Sharing out the kinetic energy in BeHe₂H₂⁹⁺ as a piece of the face-centred cubic lattice

Nuclei 1–5, of charges 4, 2, 2, 1, 1, are fixed at (0,0,1), (0,1,0), (0,2,1), (1,1,1) and (2,2,1), in units of 0.5/√2. An electron in ℝ³, at distances r₁, …, r₅ from them, has H = −½Δ − 4/r₁ − 2/r₂ − 2/r₃ − 1/r₄ − 1/r₅ in atomic units. How well do fragments of fewer than 5 nuclei bound its ground energy E from below?

Bounds are rounded outwards (lower ones down, upper ones up). Gaps, and the percentages of them closed, come from the printed bounds.

The point group is C₁, and no two sites are equivalent. The distances are
site | to 1 | to 2 | to 3 | to 4 | to 5
1 | 0 | 0.5 | 0.707 | 0.5 | 1
2 | 0.5 | 0 | 0.5 | 0.5 | 0.866
3 | 0.707 | 0.5 | 0 | 0.5 | 0.707
4 | 0.5 | 0.5 | 0.5 | 0 | 0.5
5 | 1 | 0.866 | 0.707 | 0.5 | 0

If H is an average of Hamiltonians with charges on fewer sites, E is at least the average of their ground energies, since H's ground state is a trial state for each of these fragments. Single atoms do best with charge 10 each and the weights 2/5, 1/5, 1/5, 1/10 and 1/10, which gives E ≥ −50. For more sites, a search with linear programs picks weights, and charges in steps of 0.5. Beyond pairs it skips some sets of sites, favouring the most spread out. Pairs are certified in spheroidal coordinates, larger fragments by Birman–Schwinger.

With nearest-neighbour pairs:
−½Δ − 7/r₁ − 3/r₂ (sites 0.5 apart) ≥ −30.66, weight 4/7
−½Δ − 3/r₂ − 7/r₃ (sites 0.5 apart) ≥ −30.66, weight 2/21
−½Δ − 7/r₃ − 3/r₄ (sites 0.5 apart) ≥ −30.66, weight 4/21
−½Δ − 3/r₄ − 7/r₅ (sites 0.5 apart) ≥ −30.66, weight 1/7
The charges add up: (4/7)(7) = 4 on {1}; (4/7)(3) + (2/21)(3) = 2 on {2}; (2/21)(7) + (4/21)(7) = 2 on {3}; (4/21)(3) + (1/7)(3) = 1 on {4}; (1/7)(7) = 1 on {5}. So E ≥ −(4/7)(30.66) − (2/21)(30.66) − (4/21)(30.66) − (1/7)(30.66) ≥ −30.66.

With all pairs:
−½Δ − 5/r₁ − 5/r₂ (sites 0.5 apart) ≥ −24.85, weight 1/5
−½Δ − 5/r₁ − 5/r₃ (sites 0.707 apart) ≥ −21.07, weight 2/5
−½Δ − 5/r₁ − 5/r₅ (sites 1 apart) ≥ −18.12, weight 1/5
−½Δ − 5/r₂ − 5/r₄ (sites 0.5 apart) ≥ −24.85, weight 1/5
The charges add up: (1/5)(5) + (2/5)(5) + (1/5)(5) = 4 on {1}; (1/5)(5) + (1/5)(5) = 2 on {2}; (2/5)(5) = 2 on {3}; (1/5)(5) = 1 on {4}; (1/5)(5) = 1 on {5}. So E ≥ −(1/5)(24.85) − (2/5)(21.07) − (1/5)(18.12) − (1/5)(24.85) ≥ −22.00.

With triples:
−½Δ − 4/r₁ − 3/r₂ − 2.5/r₃ (sites 0.5, 0.707, 0.5 apart) ≥ −19.02, weight 5/12
−½Δ − 4/r₁ − 3/r₂ − 4/r₅ (sites 0.5, 1, 0.866 apart) ≥ −19.13, weight 1/4
−½Δ − 4/r₁ − 2.5/r₃ − 3/r₄ (sites 0.707, 0.5, 0.5 apart) ≥ −19.02, weight 1/12
−½Δ − 4/r₁ − 3/r₃ − 3/r₄ ≥ −20.04, weight 1/4
The charges add up: (5/12)(4) + (1/4)(4) + (1/12)(4) + (1/4)(4) = 4 on {1}; (5/12)(3) + (1/4)(3) = 2 on {2}; (5/12)(2.5) + (1/12)(2.5) + (1/4)(3) = 2 on {3}; (1/12)(3) + (1/4)(3) = 1 on {4}; (1/4)(4) = 1 on {5}. So E ≥ −(5/12)(19.02) − (1/4)(19.13) − (1/12)(19.02) − (1/4)(20.04) ≥ −19.31.

With quadruples:
−½Δ − 4/r₁ − 2/r₂ − 3/r₃ − 1/r₅ (sites 0.5, 0.707, 1, 0.5, 0.866, 0.707 apart) ≥ −18.45, weight 1/6
−½Δ − 4/r₁ − 2/r₂ − 3/r₃ − 1.5/r₅ ≥ −19.05, weight 5/12
−½Δ − 4/r₁ − 2.5/r₂ − 2.5/r₄ − 0.5/r₅ (sites 0.5, 0.5, 1, 0.5, 0.866, 0.5 apart) ≥ −19.55, weight 1/3
−½Δ − 4/r₁ − 3/r₃ − 2/r₄ − 0.5/r₅ (sites 0.707, 0.5, 1, 0.5, 0.707, 0.5 apart) ≥ −17.92, weight 1/12
The charges add up: (1/6)(4) + (5/12)(4) + (1/3)(4) + (1/12)(4) = 4 on {1}; (1/6)(2) + (5/12)(2) + (1/3)(2.5) = 2 on {2}; (1/6)(3) + (5/12)(3) + (1/12)(3) = 2 on {3}; (1/3)(2.5) + (1/12)(2) = 1 on {4}; (1/6)(1) + (5/12)(1.5) + (1/3)(0.5) + (1/12)(0.5) = 1 on {5}. So E ≥ −(1/6)(18.45) − (5/12)(19.05) − (1/3)(19.55) − (1/12)(17.92) ≥ −19.03.

All 5 nuclei together, with 8 Sturmian shells each, give −18.76 ≤ E ≤ −18.64 in 1.3 s. Gaps are measured from −18.64.
fragments | site sets tried | lower | gap/(−E) | previous gap closed | added time
atoms | 5 | −50 | 168% | – | –
nearest-neighbour pairs | 6 | −30.66 | 64% | 62% | 0.4 s
all pairs | 10 | −22.00 | 18% | 72% | 0.3 s
triples | 7 | −19.31 | 3.6% | 80% | 9.4 s
quadruples | 4 | −19.03 | 2.1% | 42% | 28 s

By weight, the chosen pairs are 0.683 apart, against 0.628 over all 10 pairs. Searching again without one pair takes −22.00 to −25.41 for {1,3}, −24.04 for {1,2}, −22.22 for {1,5} and −22.22 for {2,4}. The pair bound lets each fragment choose its own state, with these uncertified moments:
state | ⟨−½Δ⟩ | ⟨1/r⟩ at 1 | ⟨1/r⟩ at 2 | ⟨1/r⟩ at 3 | ⟨1/r⟩ at 4 | ⟨1/r⟩ at 5
{1,2}, charges 5, 5 | 13.0 | 3.79 | 3.79 | – | – | –
{1,3}, charges 5, 5 | 11.2 | 3.23 | – | 3.23 | – | –
{1,5}, charges 5, 5 | 11.0 | 2.91 | – | – | – | 2.91
{2,4}, charges 5, 5 | 13.0 | – | 3.79 | – | 3.79 | –
all 5 | 8.2 | 3.65 | 2.52 | 1.86 | 2.34 | 1.17
On average they pay 11.9 of kinetic energy for 33.9 of attraction, where the real state pays 8.2 for 26.8.